Testing the textbook uncertainty estimate for a three-term power-law potential in four dimensions

(a) A particle in four dimensions has H = −∇² + V with V = 9r² − r/2 − 10/r (ħ²/2m = 1). E₀ is its lowest energy. The kinetic energy here is at least 4/⟨r²⟩. Let C be the minimum over s > 0 of F = 4/s² + V(s). Prove or refute the claim E₀ ≥ C.
(b) E₀ is its lowest energy with angular momentum ℓ = 1. The kinetic energy here is at least 9/⟨r²⟩. Let C be the minimum over s > 0 of F = 9/s² + V(s). The rest is as in (a).
(c) E₀ is its lowest energy with angular momentum ℓ = 3. The kinetic energy here is at least 25/⟨r²⟩. Let C be the minimum over s > 0 of F = 25/s² + V(s). The rest is as in (a).

Bounds, including those on C, are rounded outwards (lower ones down, upper ones up). Gaps and percentages come from the rounded numbers as printed.

(a) The ground state has no node, so work among radial states. Here ∇²ψ = ψ″ + 3ψ′/r, with weight r³.

Jensen's inequality would settle it if V were convex in r², but −10/r is concave in it. Here F = 9s² − s/2 − 10/s + 4/s², and
  s²(F + 21/8) = 9s⁴ − s³/2 + 21s²/8 − 10s + 4 = 9(s² − s/36 − 1/3)² + (3721/432)(s − 36/61)² + s²/216 ≥ 0
while F(3/5) = 81/25 − 3/10 − 50/3 + 100/9 = −1177/450 < −2.61. So C is at most that, and at least −21/8 > −2.63.

The state ψ = e^(−ar) has ⟨rⁿ⁺¹⟩/⟨rⁿ⟩ = (n + 4)/(2a), and kinetic energy a². So ⟨H⟩ = a² + 45/a² − 1/a − 20a/3, which has a minimum near a = 4.00, and a = 4 gives E₀ ≤ 16 + 45/16 − 1/4 − 80/3 = −389/48 < −8.10. That is less than C, so the claim is false.

A valid lower bound. For real W(r), integrating ‖ψ′ + Wψ‖² by parts gives H = A†A + U, with A = d/dr + W and U = V + div W − W², where div W = W′ + 3W/r (it is enough to treat ψ that vanish near r = 0). As A†A ≥ 0, E₀ ≥ inf U, and a number lies under U if the difference can be written with no negative term. With W = kr + b + a/r, U = (9 − k²)r² − (2bk + 1/2)r − 2ak − b² + 4k + (−2ab + 3b − 10)/r + (2a − a²)/r², and inf U is largest near a = 0.0339, b = 3.07 and k = 1.56. For W = 5r/3 + 3 + 1/(20r),
  div W = 20/3 + 9/r + 1/(10r²) and W² = 25r²/9 + 10r + 55/6 + 3/(10r) + 1/(400r²)
  U = 56r²/9 − 21r/2 − 5/2 − 13/(10r) + 39/(400r²)
  r²(U + 6789/800) = 56r⁴/9 − 21r³/2 + 4789r²/800 − 13r/10 + 39/400 = (56/9)(r² − 27r/32 + 1/8)² + 29r²/28800 + r/80 + 1/3600 ≥ 0
so E₀ ≥ −6789/800 > −8.49.

So −8.49 ≤ E₀ ≤ −8.10, a gap of 2.5% of the kinetic energy (15.6). Numerically (uncertified) E₀ ≈ −8.282. On the same scale the lower bound misses it by 1.3%, and the upper by 1.2%. C ≈ −2.620 lies above the numerical E₀ by 36% of that scale.

(b) Writing ψ = rYf(r), with Y a spherical harmonic, makes f a radial function in 6 dimensions, with ∇²f = f″ + 5f′/r and weight r⁵.

Jensen's inequality would settle it if V were convex in r², but −10/r is concave in it. Here F = 9s² − s/2 − 10/s + 9/s², and
  s²(F − 27/4) = 9s⁴ − s³/2 − 27s²/4 − 10s + 9 = 9(s² − s/36 − 7/10)² + (1587/272)(s − 102/115)² + 13s²/1530 ≥ 0
while F(5/6) = 25/4 − 5/12 − 12 + 324/25 = 1019/150 < 6.80. So C is at most that, and at least 27/4 = 6.75.

The state f = e^(−a²r²/2) has ⟨rⁿ⁺²⟩/⟨rⁿ⟩ = (n + 6)/(2a²) and ⟨r⟩ = 15√π/(16a), and kinetic energy 3a². So ⟨H⟩ = 3a² + 27/a² − 15√π/(32a) − 15√π·a/4, which has a minimum near a = 2.08, and a = 2 gives E₀ ≤ 12 + 27/4 − 15√π/64 − 15√π/2 = 75/4 − 495√π/64 < 5.05. That is less than C, so the claim is false.

A valid lower bound. For real W(r), integrating ‖f′ + Wf‖² by parts gives H = A†A + U, with A = d/dr + W and U = V + div W − W², where div W = W′ + 5W/r (it is enough to treat f that vanish near r = 0). With W = kr + b + a/r, U = (9 − k²)r² − (2bk + 1/2)r − 2ak − b² + 6k + (−2ab + 5b − 10)/r + (4a − a²)/r², and inf U is largest near a = 0.121, b = 1.44 and k = 2.50. For W = 5r/2 + 36/25 + 3/(25r),
  div W = 15 + 36/(5r) + 12/(25r²) and W² = 25r²/4 + 36r/5 + 1671/625 + 216/(625r) + 9/(625r²)
  U = 11r²/4 − 77r/10 + 7704/625 − 1966/(625r) + 291/(625r²)
  r²(U − 469/100) = 11r⁴/4 − 77r³/10 + 19091r²/2500 − 1966r/625 + 291/625 = (11/4)(r² − 7r/5 + 2/5)² + (29/625)(r − 41/58)² + 7/2900 ≥ 0
so E₀ ≥ 469/100 = 4.69.

So 4.69 ≤ E₀ ≤ 5.05, a gap of 2.7% of the kinetic energy (13.2). Numerically (uncertified) E₀ ≈ 4.758. On the same scale the lower bound misses it by 0.52%, and the upper by 2.2%. C ≈ 6.767 lies above the numerical E₀ by 15% of that scale.

(c) Writing ψ = r³Yf(r), with Y a spherical harmonic, makes f a radial function in 10 dimensions, with ∇²f = f″ + 9f′/r and weight r⁹.

Jensen's inequality would settle it if V were convex in r², but −10/r is concave in it. Here F = 9s² − s/2 − 10/s + 25/s², and
  s²(F − 64/3) = 9s⁴ − s³/2 − 64s²/3 − 10s + 25 = 9(s² − s/36 − 17/12)² + (599/144)(s − 771/599)² + 55/1198 ≥ 0
while F(5/4) = 225/16 − 5/8 − 8 + 16 = 343/16 < 21.44. So C is at most that, and at least 64/3 > 21.33.

The state f = e^(−a²r²/2) has ⟨rⁿ⁺²⟩/⟨rⁿ⟩ = (n + 10)/(2a²) and ⟨r⟩ = 315√π/(256a), and kinetic energy 5a². So ⟨H⟩ = 5a² + 45/a² − 315√π/(512a) − 175√π·a/64, which has a minimum near a = 1.86, and a = 9/5 gives E₀ ≤ 81/5 + 125/9 − 175√π/512 − 315√π/64 < 20.76. That is less than C, so the claim is false.

A valid lower bound. For real W(r), integrating ‖f′ + Wf‖² by parts gives H = A†A + U, with A = d/dr + W and U = V + div W − W², where div W = W′ + 9W/r (it is enough to treat f that vanish near r = 0). With W = br + a, U = (9 − b²)r² − (2ab + 1/2)r + 10b − a² + (9a − 10)/r, and inf U is largest near a = 1.11 and b = 2.54. For W = 5r/2 + 9/8,
  div W = 25 + 81/(8r) and W² = 25r²/4 + 45r/8 + 81/64
  U = 11r²/4 − 49r/8 + 1519/64 + 1/(8r)
  r(U − 817/40) = 11r³/4 − 49r²/8 + 1059r/320 + 1/8 = (11/4)r(r − 9/8)² + (1/16)(r − 7/5)² + r/256 + 1/400 ≥ 0
so E₀ ≥ 817/40 > 20.42.

So 20.42 ≤ E₀ ≤ 20.76, a gap of 2.0% of the kinetic energy (17.3). Numerically (uncertified) E₀ ≈ 20.666. On the same scale the lower bound misses it by 1.4%, and the upper by 0.54%. C ≈ 21.383 lies above the numerical E₀ by 4.1% of that scale.